A ground-state bootstrap for a spin-½ chain with XIZ, ZIX, XZ and ZX terms

Each site n ∈ ℤ has a spin ½, with Pauli matrices Xₙ, Yₙ, Zₙ, and

H = Σₙ [XₙZₙ₊₂ + ZₙXₙ₊₂ + 0.25 (XₙZₙ₊₁ + ZₙXₙ₊₁)].

Without a trial state, bound ⟨XₙZₙ₊₁⟩ and the energy per site, e, in every translation-invariant ground state.

Bounds are rounded outwards (lower ones down, upper ones up). Widths and percentages come from the printed bounds.

A ground state is stationary and no local operator A can lower its energy, so ⟨[H, A]⟩ = 0 and ⟨A†[H, A]⟩ ≥ 0. Here

[H, Xₙ] = 2i(0.25Xₙ₋₁Yₙ + 0.25YₙXₙ₊₁ + Xₙ₋₂Yₙ + YₙXₙ₊₂),
[H, Yₙ] = 2i(−0.25Xₙ₋₁Xₙ + 0.25Zₙ₋₁Zₙ − 0.25XₙXₙ₊₁ + 0.25ZₙZₙ₊₁ − Xₙ₋₂Xₙ + Zₙ₋₂Zₙ − XₙXₙ₊₂ + ZₙZₙ₊₂),
[H, Zₙ] = 2i(−0.25Zₙ₋₁Yₙ − 0.25YₙZₙ₊₁ − Zₙ₋₂Yₙ − YₙZₙ₊₂).

A semidefinite program over locally translation-invariant density matrices on four spins gives only ⟨XₙZₙ₊₁⟩ ≤ 0.708. Each line adds one equation, or the real part of one inequality, rescaled and with its strings translated to the origin. It was picked for its gain and brevity, from up to 12 violated ones tried at that step. Its value at the previous optimum and the program's new bound follow.
- A = 2Z₁ + 2iX₁Y₂ + iY₁X₂: ⟨49X₁Z₂ + 19Z₁X₂ + 80X₁Z₃ + 84Z₁X₃ + 16X₁Z₄ + 32Z₁X₄⟩ ≤ 0 (was 34.65), and now ⟨XₙZₙ₊₁⟩ ≤ 0.703.
- A = X₁Y₂ + Y₁Z₂: ⟨4X₁X₂ − 3X₁Z₂ + Y₁Y₂ − Z₁X₂ + 4Z₁Z₂ + X₁X₃ − 12X₁Z₃ − 12Z₁X₃ + Z₁Z₃ + 4X₁X₄ + 4Z₁Z₄⟩ ≥ 0 (was −1.94), and now ⟨XₙZₙ₊₁⟩ ≤ 0.688.
- A = X₁ + 2Z₁ + iY₁X₂: ⟨6X₁X₂ − 11X₁Z₂ − 4Z₁X₂ + 2Z₁Z₂ + 9X₁X₃ − 16X₁Z₃ − 18Z₁X₃ + 8Z₁Z₃ + 4X₁X₄ − 8Z₁X₄⟩ ≥ −1 (was −3.58), and now ⟨XₙZₙ₊₁⟩ ≤ 0.687.
- A = X₁ − 2X₂ + iZ₁Y₂: ⟨6X₁Z₂ + 2Z₁X₂ + 8X₁Z₃ + 9Z₁X₃ + 4Z₁X₄⟩ ≤ 0 (was 0.38), and now ⟨XₙZₙ₊₁⟩ ≤ 0.684.

Starting afresh from e ≤ 2.032:
- A = Z₁Y₂: ⟨X₁Z₂ + 3Z₁X₂ + 12X₁Z₃ + 12Z₁X₃⟩ ≤ 0 (was 24.13), and now e ≤ 0.118.
- A = 2Z₁ + iY₁X₂ + iY₁Z₂: ⟨6X₁Z₂ + 2Z₁X₂ + 4Z₁Z₂ − 2X₁X₃ + 10X₁Z₃ + 11Z₁X₃ − Z₁Z₃ + 4Z₁X₄ + 4Z₁Z₄⟩ ≤ −1 (was 4.56), and now e ≤ 0.105.
- A = Y₂ − iX₁Z₂ + iZ₁Z₂: ⟨3X₁Z₂ − Y₁Y₂ + 6Z₁X₂ − 3Z₁Z₂ + 4X₁X₃ + 13X₁Z₃ + 12Z₁X₃ + 3Z₁Z₃ + 4X₁Z₄ − 4Z₁Z₄⟩ ≤ 1 (was 7.24), and now e ≤ 0.095.
The short conditions tried left ⟨XₙZₙ₊₁⟩ ≥ −0.708 almost or wholly unchanged.

The state may be averaged over complex conjugation and over the Pauli strings that commute with H, which settles many equations. With the remaining ones that fit the window (for single strings A within it), and the inequalities of all A on k adjacent spins, the bounds are as follows. Widths are those of e, relative to the estimate |e| ≈ 1.42668 from the trial state below.

spins | k | equations | ⟨XₙZₙ₊₁⟩ | e | width / |e| | time
3 | 1 | 1 | −0.708 to 0.702 | −2.032 to 0.001 | 142% | 0.07 s
4 | 2 | 1 | −0.699 to 0.665 | −2.032 to −0.091 | 136% | 0.1 s
5 | 3 | 14 | −0.540 to 0.406 | −1.504 to −0.625 | 62% | 0.6 s
6 | 3 | 42 | −0.511 to 0.352 | −1.4900 to −0.631 | 60% | 7 s

A matrix-product state of bond dimension 32 has ⟨XₙZₙ₊₁⟩ = −0.3935 and proves e ≤ −1.42668. On six spins:

conditions | ⟨XₙZₙ₊₁⟩
equations only | −0.667 to 0.667
equations, k = 1 | −0.667 to 0.629
equations, k = 2 | −0.613 to 0.567
equations, k = 3 | −0.511 to 0.352
e ≤ −1.42668 only | −0.479 to −0.020
equations, k = 3, e ≤ −1.42668 | −0.435 to −0.135

The interval from commutators, of width 0.863, is 1.9 times wider than the one from the trial energy, of width 0.459. On six spins positivity alone gives e ≥ −1.4938, and commutators raise that to −1.4900, closing about 6% of its gap to −1.42668. Without a trial state, the best bounds are −0.511 ≤ ⟨XₙZₙ₊₁⟩ ≤ 0.352 and −1.4900 ≤ e ≤ −0.631. They come from the first table's row for six spins. The programs' certificates are not printed.